H in a trap and in an electric field of 0.008, m = 1: a two-sided bound from Temple's inequality, and the terms that raise the lower bound

An electron moves at distance r from a nucleus of charge 1 fixed at the origin. A harmonic trap of frequency 0.05 is centred on the origin. An electric field of 0.008 is parallel to z. E is the lowest level with angular momentum 1 about the z axis. In atomic units
  H = −∇²/2 + V, with V = −1/r + z/125 + r²/800.
The task is to bound E from both sides, without a basis set. Proved bounds are rounded outwards at each step, starting from unrounded values. The window and the final percentages come from the printed energies, and a number after “at most” is rounded up.

The configurations are |z| ≤ r. The lowest state is unique and has no nodes beyond those that its symmetry forces, so it is χ times a function of r and z, where χ = x + iy. As ∇²χ = 0, ∇²(χf) = χΔf, where Δf = ∇²f + 2∇χ·∇f/χ. Then
  |∇r|² = 1, |∇z|² = 1, ∇r·∇z = z/r, Δr = 4/r, Δz = 0.

Let E₁ be the next level among states of this form, or the start of their continuum if there is none. On these states (H − E)(H − E₁) ≥ 0, as no level lies between. For a trial state with mean ⟨H⟩ < E₁ and variance σ² = ⟨H²⟩ − ⟨H⟩², that gives
  ⟨H⟩ − σ²/(E₁ − ⟨H⟩) ≤ E ≤ ⟨H⟩ (Temple's inequality).
E₁ may be replaced by a proved lower bound that is still above ⟨H⟩, but not by a variational estimate, which is too high. So first bound E₁ from below.

Share the kinetic energy between K = −κ∇²/2 − 1/r and L = −η²∇²/2 + z/125 + r²/800, with κ + η² = 1.
Take K first. This is hydrogen-like, with levels −1/(2κn²), and among all states with this angular momentum about the axis there is one with n = 2 below those with n = 3. So its two lowest levels are at least K₀ = −1/(8κ) and K₁ = −1/(18κ).
Now take L. This is an oscillator with frequencies 0.05η across the axis and 0.05η along it, whose potential is lowest at −0.0128. So its two lowest levels are at least L₀ = 0.125η − 0.0128 and L₁ = 0.175η − 0.0128.
By Weyl's inequality, E₁ is at least K₁ + L₀ and at least K₀ + L₁. Scan η from 0 to 0.95 in steps of 0.05. Some of the results, including the best, are:
  η | K₁ + L₀ | K₀ + L₁
  0 | −0.069 | −0.138
  0.3 | −0.037 | −0.098
  0.6 | −0.025 | −0.104
  0.9 | −0.193 | −0.514
  0.55 | −0.024 | −0.096
The best is η = 0.55, which proves E₁ ≥ −0.024.

So use E₁ ≥ −0.024. Now take ψ = χP exp(−S). For any function g,
  H(χg exp(−S)) = χ(Wg + ∇S·∇g − Δg/2) exp(−S), with W = V + ΔS/2 − |∇S|²/2.
The variance is the mean square of Hψ/ψ − ⟨H⟩, the deviation of the local energy. Each round shows how much of it lies in a few regions, but chooses its term by scanning a fixed list of 17 terms for P and 3 for S, with S limited to three terms in all. A constant in a denominator is tried at two values, and the better is used. Terms are ranked by the lower bound that they give. The best term, one of the next four, the one with the lowest ⟨H⟩ and a few drawn at random are shortlisted and optimized more thoroughly, and the best of them is kept. A large variational calculation, which is no part of the proof, is done first to set the regions and the constants, to measure gains and to judge when to stop.
The tables below are only computed. Those of the shortlists use unrounded values, and leave out near-ties with the best. For each state that is kept, P is optimized again after S is rounded, and ⟨H⟩ and σ² are enclosed by quadrature with rigorous error bounds.

Start with S = 0.56r and P = 1. The local energy is
  W = 0.12/r − 0.1568 + 0.008z + 0.00125r²,
so its mean and variance follow from those of its terms, which are shown rounded:
  term | mean | covariances with the terms so far
  1/r | 0.28000 | 0.02613
  z | 0.0000 | 0.0000, 4.783
  r² | 23.916 | −2.232, 0.00, 495.7
Then ⟨H⟩ ≈ −0.09331 and σ² ≤ 7.88×10⁻⁴. Temple's correction is at most 7.88×10⁻⁴/0.0693 ≤ 0.0114, which proves −0.1048 ≤ E ≤ −0.0933.

Round 1. Of four regions, which may overlap, those with the most variance are:
  region | probability | share of σ² | mean deviation there
  r < 2 | 8% | 12% | 0.022
  r > 6 | 20% | 58% | 0.026
  z > 2 | 16% | 43% | 0.032
With S = αr, some shortlisted terms for P have these values of ∇S·∇g − Δg/2:
  g = r: α − 2/r
  g = z⁴: 4αz⁴/r − 6z²
  g = 1/(10 + r − z): 2/(r(10 + r − z)²) − α/(10 + r − z)² + αz/(r(10 + r − z)²) − 2/(10 + r − z)³ + 2z/(r(10 + r − z)³)
  g = z²/(10 + r): −1/(10 + r) + 2αz²/(r(10 + r)) + 4z²/(r(10 + r)²) − αz²/(10 + r)² − z²/(10 + r)³
  g = 1/(10 + r): 2/(r(10 + r)²) − α/(10 + r)² − 1/(10 + r)³
With all the parameters optimized again for each shortlisted term:
  term | its coefficient | ⟨H⟩ | σ² | lower bound
  r in P | 0.27 | −0.095067 | 3.56×10⁻⁴ | −0.10007
  z⁴ in P | −0.000049 | −0.093466 | 7.40×10⁻⁴ | −0.10411
  1/(10 + r − z) in P | −4.8 | −0.095573 | 4.36×10⁻⁴ | −0.10166
  z²/(10 + r) in P | −0.078 | −0.093285 | 7.52×10⁻⁴ | −0.10415
  r² in S | 0.013 | −0.095317 | 2.65×10⁻⁴ | −0.09904
  1/(10 + r) in P | −6.9 | −0.094961 | 3.89×10⁻⁴ | −0.10044
Keep r² in S, although 1/(10 + r − z) in P gives a lower ⟨H⟩. Rounded, S = 0.48r + 0.013r² and P = 1.
Then ⟨H⟩ ≈ −0.095337 and σ² ≤ 2.65×10⁻⁴. Temple's correction is at most 2.65×10⁻⁴/0.0713 ≤ 0.00372, which proves −0.09906 ≤ E ≤ −0.09533.

Round 2. Of four regions, which may overlap, those with the most variance are:
  region | probability | share of σ² | mean deviation there
  r > 6 | 14% | 35% | −0.002
  z < −4 | 3% | 17% | −0.042
  z > 2 | 15% | 35% | 0.024
With S = αr + βr², some shortlisted terms for P have these values of ∇S·∇g − Δg/2:
  g = 1/(2 + r): 2/(r(2 + r)²) − α/(2 + r)² − 2βr/(2 + r)² − 1/(2 + r)³
  g = rz: −3z/r + 2αz + 4βrz
  g = z²/(10 + r): −1/(10 + r) + 2αz²/(r(10 + r)) + 4βz²/(10 + r) + 4z²/(r(10 + r)²) − αz²/(10 + r)² − 2βrz²/(10 + r)² − z²/(10 + r)³
With all the parameters optimized again for each shortlisted term:
  term | its coefficient | ⟨H⟩ | σ² | lower bound
  1/(2 + r) in P | 0.32 | −0.095321 | 2.59×10⁻⁴ | −0.09895
  z in S | 0.051 | −0.097359 | 3.68×10⁻⁵ | −0.09786
  rz in P | −0.0074 | −0.097077 | 8.57×10⁻⁵ | −0.09825
  z²/(10 + r) in P | −0.023 | −0.095304 | 2.64×10⁻⁴ | −0.09900
  1/(10 + r − z) in P | −2.7 | −0.096114 | 1.78×10⁻⁴ | −0.09859
Keep z in S. Rounded, S = 0.484r + 0.012r² + 0.05z and P = 1.
Then ⟨H⟩ ≈ −0.0973374 and σ² ≤ 3.85×10⁻⁵. Temple's correction is at most 3.85×10⁻⁵/0.0733 ≤ 5.26×10⁻⁴, which proves −0.097864 ≤ E ≤ −0.097337.

Round 3. Of four regions, which may overlap, those with the most variance are:
  region | probability | share of σ² | mean deviation there
  r > 6 | 15% | 54% | −0.002
  z < −4 | 4% | 25% | −0.014
  z > 2 | 11% | 25% | 0.0060
With S = αr + βr² + γz, some shortlisted terms for P have these values of ∇S·∇g − Δg/2:
  g = 1/(2 + r): 2/(r(2 + r)²) − α/(2 + r)² − γz/(r(2 + r)²) − 2βr/(2 + r)² − 1/(2 + r)³
  g = r²z²: −r² − 9z² + 4αrz² + 2γr²z + 2γz³ + 8βr²z²
  g = z/(2 + r): αz/(r(2 + r)) + γ/(2 + r) + 2βz/(2 + r) + 3z/(r(2 + r)²) − αz/(2 + r)² − γz²/(r(2 + r)²) − 2βrz/(2 + r)² − z/(2 + r)³
  g = rz: −3z/r + 2αz + γr + γz²/r + 4βrz
With all the parameters optimized again for each shortlisted term:
  term | its coefficient | ⟨H⟩ | σ² | lower bound
  1/(2 + r) in P | 0.30 | −0.0973641 | 3.12×10⁻⁵ | −0.097790
  1/(10 + r − z) in P | −50 | −0.0975315 | 8.89×10⁻⁶ | −0.097652
  r²z² in P | −0.000015 | −0.0973292 | 3.82×10⁻⁵ | −0.097850
  1/(10 + r + z) in P | −2.2 | −0.0974495 | 2.46×10⁻⁵ | −0.097784
  z/(2 + r) in P | 0.12 | −0.0975145 | 1.31×10⁻⁵ | −0.097692
  rz in P | −0.0047 | −0.0975287 | 9.30×10⁻⁶ | −0.097655
Keep 1/(10 + r − z) in P. Rounded, S = 0.367r + 0.014r² + 0.16z and P = 1 − 50/(10 + r − z).
Then ⟨H⟩ ≈ −0.0975314 and σ² ≤ 8.90×10⁻⁶. Temple's correction is at most 8.90×10⁻⁶/0.0735 ≤ 1.22×10⁻⁴, which proves −0.097654 ≤ E ≤ −0.097531.

Round 4. Of four regions, which may overlap, those with the most variance are:
  region | probability | share of σ² | mean deviation there
  r < 2 | 8% | 9% | 0.0004
  r > 6 | 16% | 35% | 0.0002
  z > 2 | 10% | 35% | 0.0034
With S = αr + βr² + γz, some shortlisted terms for P have these values of ∇S·∇g − Δg/2:
  g = 1/(50 + r²): 5/(50 + r²)² − 2αr/(50 + r²)² − 2γz/(50 + r²)² − 4βr²/(50 + r²)² − 4r²/(50 + r²)³
  g = r²: −5 + 2αr + 2γz + 4βr²
  g = z²/r: −1/r + 3z²/r³ + αz²/r² + 2γz/r − γz³/r³ + 2βz²/r
With all the parameters optimized again for each shortlisted term:
  term | its coefficient | ⟨H⟩ | σ² | lower bound
  1/(50 + r²) in P | 32 | −0.09755227 | 2.25×10⁻⁶ | −0.0975828
  r² in P | 0.014 | −0.09754679 | 3.34×10⁻⁶ | −0.0975922
  1/(2 + r − z) in P | 0.075 | −0.09753085 | 8.86×10⁻⁶ | −0.0976513
  r²z² in P | −0.000018 | −0.09753175 | 8.50×10⁻⁶ | −0.0976473
  z²/r in P | −0.032 | −0.09754427 | 5.10×10⁻⁶ | −0.0976136
Keep 1/(50 + r²) in P. Rounded, S = 0.345r + 0.0166r² + 0.189z and P = 1 − 48/(10 + r − z) + 32/(50 + r²).
Then ⟨H⟩ ≈ −0.09755201 and σ² ≤ 2.28×10⁻⁶. Temple's correction is at most 2.28×10⁻⁶/0.0735 ≤ 3.11×10⁻⁵, which proves −0.0975832 ≤ E ≤ −0.0975520.

Round 5. Of four regions, which may overlap, those with the most variance are:
  region | probability | share of σ² | mean deviation there
  r > 6 | 16% | 32% | 0.0001
  z < −4 | 5% | 22% | 0.0001
  z > 2 | 9% | 23% | 0.0006
With S = αr + βr² + γz, some shortlisted terms for P have these values of ∇S·∇g − Δg/2:
  g = z: αz/r + γ + 2βz
  g = z³/r: −3z/r + 4z³/r³ + 2αz³/r² + 3γz²/r − γz⁴/r³ + 4βz³/r
  g = z³: −3z + 3αz³/r + 3γz² + 6βz³
  g = z⁴: −6z² + 4αz⁴/r + 4γz³ + 8βz⁴
With all the parameters optimized again for each shortlisted term:
  term | its coefficient | ⟨H⟩ | σ² | lower bound
  z in P | 0.056 | −0.09755096 | 1.93×10⁻⁶ | −0.0975771
  z³/r in P | 0.00092 | −0.09755587 | 1.21×10⁻⁶ | −0.0975723
  rz in P | −0.0037 | −0.09755523 | 1.07×10⁻⁶ | −0.0975697
  z³ in P | 0.000082 | −0.09755611 | 1.26×10⁻⁶ | −0.0975733
  z⁴ in P | −0.0000054 | −0.09755478 | 1.69×10⁻⁶ | −0.0975778
  1/(2 + r − z) in P | 0.19 | −0.09755517 | 1.47×10⁻⁶ | −0.0975752
Keep rz in P, although z³ in P gives a lower ⟨H⟩. Rounded, S = 0.487r + 0.0131r² + 0.051z and P = 1 + 1.2/(10 + r − z) − 12/(50 + r²) − 0.0037rz.
Then ⟨H⟩ ≈ −0.09755497 and σ² ≤ 1.09×10⁻⁶. Temple's correction is at most 1.09×10⁻⁶/0.0735 ≤ 1.49×10⁻⁵, which proves −0.0975699 ≤ E ≤ −0.0975549.

Round 6. Of four regions, which may overlap, those with the most variance are:
  region | probability | share of σ² | mean deviation there
  r > 6 | 15% | 75% | −0.0007
  z < −4 | 5% | 38% | −0.0013
  z > 2 | 10% | 14% | 0.0004
With S = αr + βr² + γz, some shortlisted terms for P have these values of ∇S·∇g − Δg/2:
  g = z²: −1 + 2αz²/r + 2γz + 4βz²
  g = 1/(10 + r²): 5/(10 + r²)² − 2αr/(10 + r²)² − 2γz/(10 + r²)² − 4βr²/(10 + r²)² − 4r²/(10 + r²)³
With all the parameters optimized again for each shortlisted term:
  term | its coefficient | ⟨H⟩ | σ² | lower bound
  1/(10 + r + z) in P | −0.34 | −0.09755535 | 1.03×10⁻⁶ | −0.0975693
  r² in P | 0.0031 | −0.09755474 | 9.68×10⁻⁷ | −0.0975679
  z² in P | no gain (meaning under about 1% of what is left to gain)
  z⁴ in P | 0.0000048 | −0.09755544 | 1.02×10⁻⁶ | −0.0975693
  z in P | 0.040 | −0.09755669 | 6.64×10⁻⁷ | −0.0975657
  1/(10 + r²) in P | 0.25 | −0.09755616 | 8.20×10⁻⁷ | −0.0975673
Keep z in P. Rounded, S = 0.46r + 0.0144r² + 0.112z and P = 1 + 4.8/(10 + r − z) − 14/(50 + r²) − 0.0022rz + 0.041z.
Then ⟨H⟩ ≈ −0.097556698 and σ² ≤ 6.76×10⁻⁷. Temple's correction is at most 6.76×10⁻⁷/0.0735 ≤ 9.20×10⁻⁶, which proves −0.09756590 ≤ E ≤ −0.09755669.

Round 7. Of four regions, which may overlap, those with the most variance are:
  region | probability | share of σ² | mean deviation there
  r > 6 | 15% | 67% | −0.0006
  z < −4 | 5% | 33% | −0.0009
  z > 2 | 9% | 18% | −0.0001
With all the parameters optimized again for each shortlisted term:
  term | its coefficient | ⟨H⟩ | σ² | lower bound
  z²/(10 + r) in P | 0.045 | −0.097557288 | 5.02×10⁻⁷ | −0.09756411
  z⁴ in P | no gain
  r² in P | 0.0069 | −0.097558392 | 1.02×10⁻⁷ | −0.09755977
Keep r² in P. Rounded, S = 0.476r + 0.0179r² + 0.093z and P = 1 + 2.46/(10 + r − z) − 6.2/(50 + r²) − 0.0026rz + 0.036z + 0.00693r².
Then ⟨H⟩ ≈ −0.097558365 and σ² ≤ 1.06×10⁻⁷. Temple's correction is at most 1.06×10⁻⁷/0.0735 ≤ 1.45×10⁻⁶, which proves −0.09755982 ≤ E ≤ −0.09755836.

Round 8. Of four regions, which may overlap, those with the most variance are:
  region | probability | share of σ² | mean deviation there
  r > 6 | 16% | 48% | −0.00011
  z < −4 | 5% | 23% | −0.00042
  z > 2 | 10% | 30% | 0.00002
With S = αr + βr² + γz, some shortlisted terms for P have these values of ∇S·∇g − Δg/2:
  g = r³: −9r + 3αr² + 3γrz + 6βr³
With all the parameters optimized again for each shortlisted term:
  term | its coefficient | ⟨H⟩ | σ² | lower bound
  z³/r in P | −0.00022 | −0.0975585232 | 7.00×10⁻⁸ | −0.097559474
  z³ in P | −0.000037 | −0.0975585315 | 7.30×10⁻⁸ | −0.097559524
  1/(10 + r²) in P | −0.11 | −0.0975583803 | 9.09×10⁻⁸ | −0.097559616
  r³ in P | −0.00040 | −0.0975586149 | 2.33×10⁻⁸ | −0.097558931
  z²/(10 + r) in P | 0.0032 | −0.0975584990 | 8.64×10⁻⁸ | −0.09755967
Keep r³ in P. Rounded, S = 0.486r + 0.014r² + 0.08z and P = 1 + 1.47/(10 + r − z) − 1.4/(50 + r²) − 0.00424rz + 0.0315z + 0.00653r² − 0.000397r³.
Then ⟨H⟩ ≈ −0.0975586103 and σ² ≤ 2.39×10⁻⁸. Temple's correction is at most 2.39×10⁻⁸/0.0735 ≤ 3.26×10⁻⁷, which proves −0.097558937 ≤ E ≤ −0.097558610.
Only eight rounds were planned, so stop here.

The window is 3.3×10⁻⁷ wide. The large variational calculation gives E ≈ −0.097558673 and E₁ ≤ 0.009 (computed). So 81% of the window lies below E, and a better bound on E₁ could cut Temple's correction by at most 31%.